NO¹⁴⁺ at a bond length of 0.4, 5fδ state: a lower bound for an excited state, by cutting at its nodes

An electron moves around two fixed nuclei on the z axis: A, of charge 8, at z = −0.2, and B, of charge 7, at z = 0.2. Its distances are a from A and b from B. In atomic units, without the constant Coulomb energy between A and B,
  H = −∇²/2 + V, with V = −8/a − 7/b.
Use the prolate spheroidal coordinates λ = 5(a + b)/2 and μ = 5(a − b)/2, and let p = λ² − μ², so that λ ≥ 1, −1 ≤ μ ≤ 1 and V = 5μ/p − 75λ/p. The eigenfunctions with angular momentum 2 about the axis can be taken to be (x + iy)² times a function of λ times a function of μ. E is the energy of the one with one node in λ and one node in μ, named here by its united-atom limit. Numerically, E ≈ −4.49330 (computed). The task is to prove E ≥ −4.5 without a basis set.

With the factor (x + iy)² taken out, 0.08p(H + 4.5) acts as the sum of
  L = −(λ² − 1)∂²/∂λ² − 6λ∂/∂λ + 0.36λ² − 6λ and
  M = −(1 − μ²)∂²/∂μ² + 6μ∂/∂μ + 0.4μ − 0.36μ².
Let F be L's eigenvalue with one node, and G be M's with one node. If −4.5 is replaced by a higher energy, F + G falls, because p > 0, and it vanishes at E. So the claim is that F + G ≥ 0. Numerically F ≈ −5.8528 and G ≈ 5.8798, so the two lower bounds can afford to lose 0.0270 between them.

To bound an eigenvalue with n nodes, cut the range at any n points. Vanishing there is n conditions, so by the min–max principle the eigenvalue is at least the lowest of the pieces' own lowest eigenvalues, for functions that vanish at the cuts. Nothing is lost if the cuts are at the true nodes. By Barta's inequality, a piece's lowest eigenvalue is at least the infimum of w = Lφ/φ, or Mφ/φ, for any smooth φ that is positive inside it. Take φ to be exp(−S) times a factor that vanishes at the cuts, with separate coefficients in S on each piece. Each round works on one variable, and first tries moving its cuts, if any are free to move. If there are none, or that wins back too little of the loss, it adds a term instead. The terms to try are drawn at random from a short list, with some constants sized from the computed mean of λ on its outermost piece. They are judged by the total over the pieces, since moving the cuts can share out a gain. Optimized values are only computed. The losses come from the printed numbers, as does the final percentage, which is rounded up.

A hydrogen-like 5f orbital with this energy has its radial node at r ≈ 1.33. At that distance from the axis in the midplane, λ = √(1 + 25r²), so first cut at λ = 6.7.
On 1 ≤ λ ≤ 6.7, with φ = (6.7 − λ) exp(−αλ),
  w = −α²(λ² − 1) + (6α − 6)λ + 0.36λ² − 2α(λ² − 1)/(6.7 − λ) + 6λ/(6.7 − λ).
The best choice is α ≈ 0.371, for which inf w ≈ −6.65.
On λ ≥ 6.7, with φ = (λ − 6.7) exp(−αλ),
  w = −α²(λ² − 1) + (6α − 6)λ + 0.36λ² + 2α(λ² − 1)/(λ − 6.7) − 6λ/(λ − 6.7).
The best choice is α ≈ 0.511, for which inf w ≈ −6.88.

First cut μ at the node of the united atom's spherical harmonic, μ = 0.
On −1 ≤ μ ≤ 0, with φ = −μ exp(−αμ),
  w = 2α(1 − μ²)/μ + 6 − α²(1 − μ²) + (0.4 − 6α)μ − 0.36μ².
The best choice is α ≈ 0.000, for which inf w ≈ 5.24.
On 0 ≤ μ ≤ 1, with φ = μ exp(−αμ),
  w = 2α(1 − μ²)/μ + 6 − α²(1 − μ²) + (0.4 − 6α)μ − 0.36μ².
The best choice is α ≈ 0.0005, for which inf w ≈ 6.04.

Round 1. The bounds lose 1.0 on F and 0.64 on G, so work on F. An attempt to move the cut gains little. The piece whose bound is furthest below its own computed level is λ ≥ 6.7, where the best S is about 0.51λ, for which w is 7.8, −6.1, −6.3, 12.8 and 110.1 at λ = 7, 9, 13, 24 and 44. Try another term in S:
  term | inf w on each piece
  ln(1 + λ) | −5.870, −5.994
  λ³ | −6.280, −6.877
  ln(λ) | −5.913, −5.967
On the unbounded piece, λ² or λ³ would send w to −∞, so neither is ever used there, and the last entry in such a row is just the old bound.
Keep ln(1 + λ), which has the highest total, so that S = αλ + β ln(1 + λ).

Round 2. The bounds lose 0.14 on F and 0.64 on G, so work on G. The lowest piece is −1 ≤ μ ≤ 0. A piece's level rises as it shrinks, so adjust the cut numerically, towards equal bounds. Rounded, the new cut is at μ = −0.017, and inf w on the pieces is 5.650 and 5.634.

Round 3. The bounds lose 0.14 on F and 0.25 on G, so work on G. An attempt to move the cut gains little. The piece whose bound is furthest below its own computed level is −0.017 ≤ μ ≤ 1, where the best S is about 0.0511μ, for which w is 6.01, 5.96, 5.91, 5.82 and 5.70 at μ = 0, 0.3, 0.5, 0.7 and 0.9. Try another term in S:
  term | inf w on each piece
  ln(1 + μ²) | 5.8497, 5.8460
  1/(2 + μ) | 5.8637, 5.8683
  ln(2 − μ) | 5.8749, 5.8676
Keep ln(2 − μ), which has the highest total, so that S = αμ + β ln(2 − μ).

Round 4. The bounds lose 0.14 on F and 0.012 on G, so work on F. The lowest piece is λ ≥ 6.7. A piece's level rises as it shrinks, so adjust the cut numerically, towards equal bounds. Rounded, the new cut is at λ = 6.724, and inf w on the pieces is −5.916 and −5.915.

Round 5. The bounds lose 0.063 on F and 0.012 on G, so work on F. An attempt to move the cut gains little. The piece whose bound is furthest below its own computed level is λ ≥ 6.724, where the best S is about 0.6λ − 1.069 ln(1 + λ), for which w is −4.367, −5.871, −5.859, −5.203 and −3.599 at λ = 7, 9, 13, 24 and 45. Try another term in S:
  term | inf w on each piece
  ln(λ) | −5.8612, −5.8522
  1/λ | −5.8764, −5.8550
  λ² | −5.8693, −5.9146
  ln(10 + λ) | −5.8652, −5.8538
Keep ln(λ), which has the highest total, so that S = αλ + β ln(1 + λ) + γ ln(λ).

The bounds are now about −5.8612 and 5.8676, whose sum is safely positive. So it is enough to prove F ≥ −5.864 and G ≥ 5.864. On each piece, try subsets of the terms, and keep the fewest that leave room for rounding. Round their coefficients one at a time, optimizing the rest again. With these rounded coefficients, each piece's inequality is one for a polynomial on an interval, and is proved by Bernstein subdivision:
  1 ≤ λ ≤ 6.724: φ = (6.724 − λ) exp(−S) with S = 0.6044λ − 0.49 ln(1 + λ) − 0.57 ln(λ) gives w ≥ −5.864
  λ ≥ 6.724: φ = (λ − 6.724) exp(−S) with S = 0.6λ − 0.305 ln(1 + λ) − 0.7 ln(λ) gives w ≥ −5.864
  −1 ≤ μ ≤ −0.017: φ = (−0.017 − μ) exp(−S) with S = 0.19μ + 0.3 ln(2 − μ) gives w ≥ 5.864
  −0.017 ≤ μ ≤ 1: φ = (0.017 + μ) exp(−S) with S = 0.111μ + 0.12 ln(2 − μ) gives w ≥ 5.864
Hence F + G ≥ 0, and E ≥ −4.5, which is within 0.15% of the computed E.